A one-dimensional cluster A₂BC with contact forces

The real line holds two bosons A of mass 1, one particle B of mass 1 and a fixed centre C. H = Σpᵢ²/2mᵢ + Σgᵢⱼδ(xᵢ − xⱼ) over six pairs (ħ = 1), where g(AA) = 1, g(AB) = −1, g(AC) = −4 and g(BC) = −1. Is A₂BC stable, and where is the bottom E of its spectrum?

Decimal bounds, including those on the margin of stability, are rounded outwards (lower ones down, upper ones up). Percentages come from the printed bounds.

A pair of reduced mass μ has the cusp exp(−κ|x|), with κ = −μg: κ(AA) = −1 × 1/2 = −1/2, κ(AB) = 1 × 1/2 = 1/2, κ(AC) = 4 × 1 = 4 and κ(BC) = 1 × 1 = 1. So AB is bound at −½ × 1/2 × 1 = −1/4, AC is bound at −½ × 4 × 4 = −8 and BC is bound at −½ × 1 × 1 = −1/2.

Share each particle's kinetic energy equally among its attractive pairs (two for A, three for B), which then have reduced masses μ(AB) = 6/5, μ(AC) = 2 and μ(BC) = 3. Dropping the AA repulsion leaves E ≥ −Σμg²/2 = −347/10 = −34.7000.

Barta: E is at least the least Hψ/ψ of any positive ψ. The product ψ of the six cusps cancels every δ, and decays in each gap at the rate a = Σκ of the pairs spanning it. With vᵢ = −∂ᵢ ln ψ/mᵢ, the six orderings up to reflection have
ordering | a | v | Hψ/ψ = −Σ½mv² | probability
AABC | 4, 9, 9 | −4, −5, 0, 0 | −8 − 25/2 = −41/2 | 20/461
AACB | 4, 9, 2 | −4, −5, 0, 2 | −8 − 25/2 − 2 = −45/2 | 90/461
ABAC | 4, 5, 9 | −4, −1, −4, 0 | −8 − 1/2 − 8 = −33/2 | 36/461
ABCA | 4, 5, 4 | −4, −1, 0, 4 | −8 − 1/2 − 8 = −33/2 | 81/461
ACAB | 4, 5, 2 | −4, 0, 3, 2 | −8 − 9/2 − 2 = −29/2 | 162/461
BAAC | 2, 5, 9 | −2, −3, −4, 0 | −2 − 9/2 − 8 = −29/2 | 72/461
The least value, in AACB, proves E ≥ −45/2 = −22.5000. The probabilities go as 1/Πa, and averaging gives E ≤ −15517/922 ≤ −16.8297.

The v need not be a gradient. Squaring ∂ᵢ + mᵢvᵢ proves E ≥ −max Σ½mv² whenever the separation speeds of two neighbours, before and after their exchange, add up to at least −2g: −2 for AA, 2 for AB, 8 for AC and 2 for BC. The centre C keeps v = 0. The optimum rounds to this, with v reversed and negated in mirror images.
ordering | v | Σ½mv²
AABC | −3.6, −4.6, −0.15, 0 | 17.07125
AACB | −3.39, −4.39, 0, 1.85 | 17.09335
ABAC | −4, −1.52, −3.97, 0 | 17.03565
ABCA | −4.11, −1, 0, 4.03 | 17.0665
ACAB | −3.86, 0, 3.61, 2.5 | 17.09085
BAAC | −2.66, −3.14, −4.14, 0 | 17.0374
In ACAB, for instance, AC has 3.86 + 4.14 = 8 with CAAB, CA has 3.61 + 4.39 = 8 with AACB and AB has −1.11 + 3.11 = 2 with ACBA. Hence E ≥ −17.09335.

For an upper bound, let the rate in a gap depend freely on the two groups that it separates: a = 3.9 for A–ABC, 2.2 for B–A₂C, 9.3 for C–A₂B, 8.5 for A₂–BC and 5.4 for AB–AC.
ordering | probability | v | Σ½mv² | contacts Σga
AABC | 0.0500 | −3.9, −4.6, −0.8, 0 | 18.51 | 3.9 − 8.5 − 9.3 = −13.9
AACB | 0.2114 | −3.9, −4.6, 0, 2.2 | 20.61 | 3.9 − 34 − 2.2 = −32.3
ABAC | 0.0787 | −3.9, −1.5, −3.9, 0 | 16.34 | −3.9 − 5.4 − 37.2 = −46.5
ABCA | 0.1877 | −3.9, −1.5, 0, 3.9 | 16.34 | −3.9 − 5.4 − 15.6 = −24.9
ACAB | 0.3327 | −3.9, 0, 3.2, 2.2 | 15.15 | −15.6 − 21.6 − 2.2 = −39.4
BAAC | 0.1395 | −2.2, −3.2, −3.9, 0 | 15.15 | −2.2 + 5.4 − 37.2 = −34
The unrounded entries give E ≤ −16.9240, and sums of 3, 8 and 24 such functions, with identical particles told apart and then symmetrized, give −16.9450, −16.9818 and −16.9901 (1.3 s).

Against E ≤ −16.9901, relative gaps are 104% for shared kinetic energy, 32% for Barta and 0.50% for the unrounded v, whose bound is −17.0750 (20 ms). Dropping the AA repulsion lowers that to −18.978. Uncertified, the optimum's multipliers (and the trial state) give probability 0.311 (0.328) to ACAB, 0.245 (0.227) to AACB and 0.189 (0.183) to ABCA, the trial state's three likeliest orderings, while ⟨δ⟩ is 1.72 (1.77) for AA, 1.54 (1.49) for AB, 3.86 (3.86) for AC and 1.87 (1.90) for BC.

The same bound on the fragments gives thresholds of at least −14.1878 for B + A₂C, at least −9.5989 for A + ABC, −33/4 for AB + AC, −1/2 for A₂ + BC and at least −0.4445 for C + A₂B. So A₂BC is stable, by at least 2.8023, or about 16% of |E|.